The best order of 6 unequal line charges in a linear harmonic trap

6 classical particles move on the x axis: 3 of kind A (charge q = 1, trap energy 0.5x²), 1 of kind B (charge q = 4, trap energy 0.5x²), 1 of kind C (charge q = 6, trap energy 0.5x²) and 1 of kind D (charge q = 9, trap energy 0.5x²). A pair at distance r adds −qq′ ln r. Find the order in the ground state, and enclose its energy E₀.

Bounds, including the cost of other orders, are rounded outwards (lower ones down, upper ones up), and the closest rival's energy down and its slack up. Percentages come from the printed bounds.

Clusters first. Write each trap energy as kx²/2. The k total 6, so Lagrange's identity bounds the trap energy below by Σ_pairs kk′r²/12, and each pair can be minimized alone.
pair | number | energy | best r | minimum
AA | 3 | (1/12)r² − ln r | 2.449 | −0.3959
AB | 3 | (1/12)r² − 4 ln r | 4.899 | −4.3561
AC | 3 | (1/12)r² − 6 ln r | 6 | −7.7506
AD | 3 | (1/12)r² − 9 ln r | 7.348 | −13.4504
BC | 1 | (1/12)r² − 24 ln r | 12 | −47.6378
BD | 1 | (1/12)r² − 36 ln r | 14.697 | −78.7550
CD | 1 | (1/12)r² − 54 ln r | 18 | −129.0801
So E₀ ≥ −333.34. The sum of a triple's three such pair energies has the minimum (certified as below) AAA −0.841 (×1), AAB −8.762 (×3), AAC −15.550 (×3), AAD −26.950 (×3), BAC −59.678 (×3), BAD −96.236 (×3), CAD −149.125 (×3), CBD −251.133 (×1). Each pair lies in 4 triples, and dividing the total by 4 gives E₀ ≥ −330.22. The 15 clusters of 4, divided by 6, give −326.03. The 6 clusters of 5, divided by 4, give −321.02.

In a fixed order each pair energy is convex in x′ − x, so it lies above its tangent at trial positions, a constant force qq′/r. The particles then decouple. With G the net force on one from the others, minimizing kx²/2 − Gx gives E ≥ E_trial − Σ (kx − G)²/(2k) for that whole order. Take CBAAAD at −8.8, −2.7, −0.2, 0.8, 1.8, 9.2. For each later particle, a row gives the distance, the pair energy and the force on that particle.
C₁ | 6.1, −43.3989, 3.934 | 8.6, −12.9106, 0.698 | 9.6, −13.5706, 0.625 | 10.6, −14.1651, 0.566 | 18, −156.0801, 3
B₂ | 2.5, −3.6652, 1.6 | 3.5, −5.0111, 1.143 | 4.5, −6.0163, 0.889 | 11.9, −89.1554, 3.025
A₃ | 1, 0, 1 | 2, −0.6931, 0.5 | 9.4, −20.1664, 0.957
A₄ | 1, 0, 1 | 8.4, −19.1541, 1.071
A₅ | 7.4, −18.0133, 1.216
particle | G | kx | slack
C₁ | −8.823 | −8.8 | 0.00026
B₂ | −2.723 | −2.7 | 0.00026
A₃ | −0.159 | −0.2 | 0.00084
A₄ | 0.697 | 0.8 | 0.0053
A₅ | 1.739 | 1.8 | 0.0019
D₆ | 9.269 | 9.2 | 0.0024
The rows' pair energies sum to −240.1253 − 103.848 − 20.8595 − 19.1541 − 18.0133, and the trap adds 86.6450. The minimum for CBAAAD is therefore in [−315.367, −315.355].

trial for CBAAAD | lower | upper | gap/(Σ_pairs qq′)
equal spacing 3.6 from −9, matched to the equilibrium | −349 | −289 | 34%
equilibrium rounded to 0.1 | −315.367 | −315.355 | 0.0069%
equilibrium rounded to 0.01 | −315.36000 | −315.35978 | 0.00013%
equilibrium rounded to 0.001 | −315.3598432 | −315.3598414 | 1.0×10⁻⁶%
Here Σ_pairs qq′ = 174. Measured from the final upper bound, the cluster bounds leave 10%, 8.5%, 6.1% and 3.3%.

The closest rival, CAAABD, taken at −8.1, −2.2, −1.2, −0.3, 1.9, 9.9, has the unbalanced forces 0.044, −0.029, −0.143, 0.006, 0.084, 0.037, so it can't go below its energy less its slack, −312.829 − 0.016 = −312.845. Certifying all 60 orders (up to reflection) at their equilibria, in interval arithmetic, took 0.06 s. The table has the lowest 14 and the highest two.
rank | order | spacings | E, at least
1 | CBAAAD | 6.10, 2.51, 0.96, 1.00, 7.47 | −315.3598420
2 | CAAABD | 5.85, 0.98, 0.93, 2.23, 8.00 | −312.84
3 | CABAAD | 5.81, 1.61, 1.98, 1.02, 7.52 | −311.44
4 | CAABAD | 5.86, 0.98, 1.78, 1.78, 7.52 | −310.66
5 | BCAAAD | 4.82, 3.34, 0.98, 1.01, 7.57 | −303.52
6 | BACAAD | 4.32, 1.84, 2.59, 1.04, 7.68 | −295.62
7 | BAAACD | 4.38, 0.96, 0.91, 2.62, 8.68 | −295.58
8 | BAACAD | 4.38, 0.95, 2.09, 2.27, 7.74 | −293.16
9 | ACAABD | 1.25, 3.78, 1.02, 2.37, 8.03 | −289.28
10 | ACBAAD | 1.17, 4.57, 1.94, 1.01, 7.64 | −286.56
11 | ACABAD | 1.21, 3.82, 1.95, 1.72, 7.62 | −286.41
12 | BDAAAC | 5.50, 3.97, 0.97, 1.00, 6.07 | −284.02
13 | ABAACD | 1.04, 2.88, 0.98, 2.73, 8.66 | −281.44
14 | ABCAAD | 0.94, 3.92, 2.55, 1.03, 7.74 | −280.14
59 | AABDCA | 0.73, 0.97, 4.58, 5.97, 1.04 | −216.82
60 | AACDBA | 0.73, 1.22, 5.88, 4.46, 0.84 | −213.36
The first equilibrium's energy is at most −315.3598419. So −315.3598420 ≤ E₀ ≤ −315.3598419, and the ground state is CBAAAD. Any inequivalent order costs at least 2.5 more, about 1.4% of Σ_pairs qq′.